Traces of powers of H for nine Pauli strings on three qubits

Each site has a spin ½ with Pauli matrices X, Y, Z, and a string is a product of these. From symmetries and four moments of the spectrum, bound the lowest eigenvalue E₀ of
  (a) H = X₂ + Z₃ − Y₃ − Z₁X₂ + Z₁Z₃ − X₂X₃ + Z₂X₃ + X₁X₂X₃ + X₁X₂Z₃
  (b) H = −2X₂ + Z₃ − 3Y₃ + 3Z₁X₂ − 2Z₁Z₃ + 2X₂X₃ + 2Z₂X₃ − 3X₁X₂X₃ + X₁X₂Z₃

Bounds are rounded outwards (lower ones down, upper ones up). Percentages come from the rounded numbers as printed.

(a) Let τ be the trace divided by 8, which picks out the constant term. Then τ(H) = 0 and τ(H²) = 1 + 1 + 1 + 1 + 1 + 1 + 1 + 1 + 1 = 9. The commuting pairs give
  2(X₂)(Z₃) = 2X₂Z₃
  2(X₂)(−Y₃) = −2X₂Y₃
  2(X₂)(−Z₁X₂) = −2Z₁
  2(X₂)(Z₁Z₃) = 2Z₁X₂Z₃
  2(X₂)(−X₂X₃) = −2X₃
  2(X₂)(X₁X₂X₃) = 2X₁X₃
  2(X₂)(X₁X₂Z₃) = 2X₁Z₃
  2(Z₃)(−Z₁X₂) = −2Z₁X₂Z₃
  2(Z₃)(Z₁Z₃) = 2Z₁
  2(Z₃)(X₁X₂Z₃) = 2X₁X₂
  2(−Y₃)(−Z₁X₂) = 2Z₁X₂Y₃
  2(−Z₁X₂)(Z₁Z₃) = −2X₂Z₃
  2(−Z₁X₂)(−X₂X₃) = 2Z₁X₃
  2(Z₁Z₃)(X₁X₂X₃) = −2Y₁X₂Y₃
  2(−X₂X₃)(X₁X₂X₃) = −2X₁
  2(Z₂X₃)(X₁X₂Z₃) = 2X₁Y₂Y₃
so H² = 9 − 2X₂Y₃ − 2X₃ + 2X₁X₃ + 2X₁Z₃ + 2X₁X₂ + 2Z₁X₂Y₃ + 2Z₁X₃ − 2Y₁X₂Y₃ − 2X₁ + 2X₁Y₂Y₃. Pairing equal strings, τ(H³) = 0 and τ(H⁴) = 9² + 2² + 2² + 2² + 2² + 2² + 2² + 2² + 2² + 2² + 2² = 121.

By Samuelson's inequality, a value taken by a fraction w of a list is within √(variance·(1/w − 1)) of its mean. With w = 1/8, E₀ ≥ −√(9·7) = −3√7 ≥ −7.9373.

The same inequality holds for the spectrum of (H − 1)². For (H − a)², the mean is τ(H²) + a² and the variance is τ(H⁴) − τ(H²)² − 4aτ(H³) + 4a²τ(H²). Here the mean is 9 + 1 = 10 and the variance is 121 − 81 + 36 = 76. So (E₀ − 1)² ≤ 10 + √(76·7) = 10 + 2√133, and E₀ ≥ −4.7503.

The best mixed state proportional to (H − b)² has as its energy the lower root of τ(H²)x² − τ(H³)x − τ(H²)². From 9x² − 81 = 0, E₀ ≤ −3. To do better, take the state (unnormalized, with Z = 1 on ↑):
  2|↑↑↑⟩ − 4|↑↑↓⟩ + (6 + i)|↑↓↓⟩ + (−5 − 2i)|↓↑↑⟩ + 6|↓↑↓⟩ + (3 + 2i)|↓↓↑⟩ + (−5 + i)|↓↓↓⟩ on sites 1, 2 and 3, with ⟨X₂⟩ = −146/161, ⟨Y₃⟩ = ⟨Z₁X₂⟩ = 50/161, ⟨Z₃⟩ = −3/7, ⟨Z₁Z₃⟩ = −29/161, ⟨X₂X₃⟩ = 106/161, ⟨Z₂X₃⟩ = −50/161, ⟨X₁X₂X₃⟩ = −108/161, ⟨X₁X₂Z₃⟩ = −100/161
This gives ⟨H⟩ = −146/161 − 3/7 − 50/161 − 50/161 − 29/161 − 106/161 − 50/161 − 108/161 − 100/161 = −708/161 ≤ −4.3975.

Hence −4.7503 ≤ E₀ ≤ −4.3975, a gap of 8.0% of the trial energy's depth below the spectrum's mean (at 0). Numerically (uncertified) E₀ ≈ −4.4291, so the lower bound has 91% of the slack.

(b) Here τ(H²) = 4 + 1 + 9 + 9 + 4 + 4 + 4 + 9 + 1 = 45. The commuting pairs give
  2(−2X₂)(Z₃) = −4X₂Z₃
  2(−2X₂)(−3Y₃) = 12X₂Y₃
  2(−2X₂)(3Z₁X₂) = −12Z₁
  2(−2X₂)(−2Z₁Z₃) = 8Z₁X₂Z₃
  2(−2X₂)(2X₂X₃) = −8X₃
  2(−2X₂)(−3X₁X₂X₃) = 12X₁X₃
  2(−2X₂)(X₁X₂Z₃) = −4X₁Z₃
  2(Z₃)(3Z₁X₂) = 6Z₁X₂Z₃
  2(Z₃)(−2Z₁Z₃) = −4Z₁
  2(Z₃)(X₁X₂Z₃) = 2X₁X₂
  2(−3Y₃)(3Z₁X₂) = −18Z₁X₂Y₃
  2(3Z₁X₂)(−2Z₁Z₃) = −12X₂Z₃
  2(3Z₁X₂)(2X₂X₃) = 12Z₁X₃
  2(−2Z₁Z₃)(−3X₁X₂X₃) = −12Y₁X₂Y₃
  2(2X₂X₃)(−3X₁X₂X₃) = −12X₁
  2(2Z₂X₃)(X₁X₂Z₃) = 4X₁Y₂Y₃
so H² = 45 − 16X₂Z₃ + 12X₂Y₃ − 16Z₁ + 14Z₁X₂Z₃ − 8X₃ + 12X₁X₃ − 4X₁Z₃ + 2X₁X₂ − 18Z₁X₂Y₃ + 12Z₁X₃ − 12Y₁X₂Y₃ − 12X₁ + 4X₁Y₂Y₃. Pairing equal strings, τ(H³) = 0 and τ(H⁴) = 45² + 16² + 12² + 16² + 14² + 8² + 12² + 4² + 2² + 18² + 12² + 12² + 12² + 4² = 3877.

With w = 1/8, E₀ ≥ −√(45·7) = −3√35 ≥ −17.7483.

The same inequality holds for the spectrum of (H − 5/2)². Here the mean is 45 + 25/4 = 205/4 and the variance is 3877 − 2025 + 1125 = 2977. So (E₀ − 5/2)² ≤ 205/4 + √(2977·7) = 205/4 + √20839, and E₀ ≥ −11.486.

From 45x² − 2025 = 0, E₀ ≤ −3√5 ≤ −6.7082. To do better, take the state:
  2|↑↑↑⟩ − |↑↑↓⟩ + 2|↑↓↑⟩ + (−2 − 2i)|↓↑↑⟩ + 6|↓↑↓⟩ + (−1 − 2i)|↓↓↑⟩ + 6|↓↓↓⟩ on sites 1, 2 and 3, with ⟨X₂⟩ = 46/47, ⟨Y₃⟩ = 24/47, ⟨Z₃⟩ = −26/47, ⟨Z₁X₂⟩ = −38/47, ⟨Z₁Z₃⟩ = 33/47, ⟨X₂X₃⟩ = −20/47, ⟨Z₂X₃⟩ = −8/47, ⟨X₁X₂X₃⟩ = 25/47, ⟨X₁X₂Z₃⟩ = 0
This gives ⟨H⟩ = −2·(46/47) − 26/47 − 3·(24/47) + 3·(−38/47) − 2·(33/47) + 2·(−20/47) + 2·(−8/47) − 3·(25/47) = −501/47 ≤ −10.6595.

Hence −11.486 ≤ E₀ ≤ −10.6595, a gap of 7.8% of the trial energy's depth below the spectrum's mean (at 0). Numerically E₀ ≈ −10.7591, so the lower bound has 88% of the slack.